Jaynes–Cummings–Hubbard model on the edge-centred diamond lattice at filling 2

Each site of the infinite edge-centred diamond lattice (a B site divides each bond of a diamond lattice of A sites) holds any number of photons a, and one two-level atom with lowering operator σ, so that n = a†a + σ†σ counts excitations. An A site (1/3 of all) has 4 neighbours, and a B site has 2 neighbours.
H = −Σ_⟨ij⟩ K_ij + Σ u_i, with K_ij = a_i†a_j + h.c. and u = 100σ†σ − 200(a†σ + σ†a).
Bound e, the lowest energy per site at mean density ⟨n⟩ = 2.

Bounds and percentage ranges are rounded outwards (lower ends down, upper ends up), and the tail's coefficients down. Gaps and other percentages come from the printed numbers.

Anderson's bound writes H as a sum of overlapping cluster Hamiltonians h, each at least its lowest level. A chemical potential handles the density: replacing u by v = u + 72n shifts e by 144. Each h conserves N = Σ n, so small N can be diagonalized (levels at or near the minimum are rounded down, to certified floors). For the tail of large N, h is bounded by a sum of one-site floors, since ±K_ij ≤ n_i + n_j, and a tangent to the lower polariton, 50 − √(2500 + 40000n), gives u ≥ −534361/3324 − (40000/831)n.
A bond, from A to B, has h = −K₁₂ + ¼v₁ + ½v₂. For N = 0…7 the lowest levels are 0, −42.098, −63.2, −68.504, −70.9409, −69.713, −66.644, −62.159, and none is below −56.525 from there to N = 10. For whole n the floor is 4.9663n − 40.19 ≥ 4.8n − 40.19 on A and 10.932n − 80.38 ≥ 4.8n − 80.38 on B, so h ≥ 4.8N − 120.57, which is at least −67.77 from N = 11 on. So e ≥ −144 + 4/3 × (−70.9409) ≥ −238.588.

For the star of bonds around an A site, let h be u + 74.3n at the centre, plus the mean of 2u + 148.6n − 4K over its 4 neighbours. For N = 0…13 the lowest levels are 0, −81.897, −122.968, −163.964, −204.885, −245.73, −254.335, −259.152, −263.106, −266.266, −268.3287, −265.336, −261.054, −255.79, and none is below −249.532 from there to N = 18. For whole n the floor is 22.165n − 160.76 ≥ 11.7n − 160.76 on the centre and 12.082n − 80.38 ≥ 11.7n − 80.38 on each of 4 tips, so h ≥ 11.7N − 482.28, which is at least −259.98 from N = 19 on. The stars add up to H with u replaced by u + 74.3n, so e ≥ −148.6 + 1/3 × (−268.3287) ≥ −238.043.

Trial states bound e from above. The best Gutzwiller product of one-site states that was found has probabilities P(0), P(1), … ≈ <0.001, 0.074, 0.849, 0.076, 0.001, <0.001, … with |⟨a⟩| = 0.74 and |⟨σ⟩| = 0.26 on A, and <0.001, 0.043, 0.917, 0.040, <0.001, … with |⟨a⟩| = 0.56 and |⟨σ⟩| = 0.20 on B. From its unrounded amplitudes, on-site energy −236.2457 and hopping −1.1057 give e ≤ −237.351. Products of clusters of 2 and 1 sites, holding 1/4 of the bonds, give −237.434. Those of 3 sites, holding 1/2 of the bonds, give −237.532. A pair gas starts from n = 2 everywhere, each site in its lowest state, with energy −237.228. Exciting a bond to the normalized first-order correction to its two sites costs Δ = 18.32, with matrix element τ = 2.827. Let ψ be the square root of a distribution that excites disjoint bonds with weight y² each, y = 0.14. As ψ ≥ 0 and no off-diagonal element of H is positive, other hops can be dropped, and a bond that is excited with probability w adds at most w(Δ − 2τ/y). The monomer–dimer recursion gives w ≥ 0.01786. With 4/3 bonds per site that adds at most −0.525, so e ≤ −237.753.

In the table, a cluster's bonds first have equal weights within a class, each with its share of its ends. Then each u, n and bond gets its own weight. The chemical potential is optimized for every entry. Sectors up to the listed N (lower for a row's smaller clusters) are certified one by one, on symmetric states, which hold the lowest level by Perron–Frobenius. An asterisk means that the tail's floor is reached, so a higher N could do better. Gaps from the reweighted bounds to −237.753 are relative to T = 0.962, the size of the retained hopping energy in the pair gas.
clusters | sites | N ≤ | states in the largest sector | e ≥ (equal) | e ≥ (reweighted) | gap | seconds
bonds | 2 | 18 | 72 | −238.588 | −238.588 | 87% | 0.1
pairs of adjacent bonds | 3, 3 | 36 | 2629 | −238.255 | −238.169 | 43% | 9
stars | 5, 3 | 34 | 88371 | −238.091 | −238.043* | 30% | 76

For the stars, leaving the weights of n, of u or of the bonds unoptimized gives −238.082, −238.087 or −238.057. With all weights free, also making equivalent sites agree on every P(n) up to n = 5 gives −238.023. Thus −238.023 ≤ e ≤ −237.753, and the Gutzwiller bound is too high by 41% to 70% of T.

With the hopping scaled by s, using reweighted bonds:
s | e ≥ | Gutzwiller e ≤
1/4 | −237.325 | −237.228
1/2 | −237.602 | −237.228
3/4 | −238.034 | −237.228
5/4 | −239.236 | −237.731
3/2 | −239.953 | −238.258
2 | −241.534 | −239.567
As e is concave in s, the true hopping energy at s = 1 is at least (−241.534 + 237.753)/1 = −3.781 and at most (−237.753 + 237.325)/0.75 < −0.570.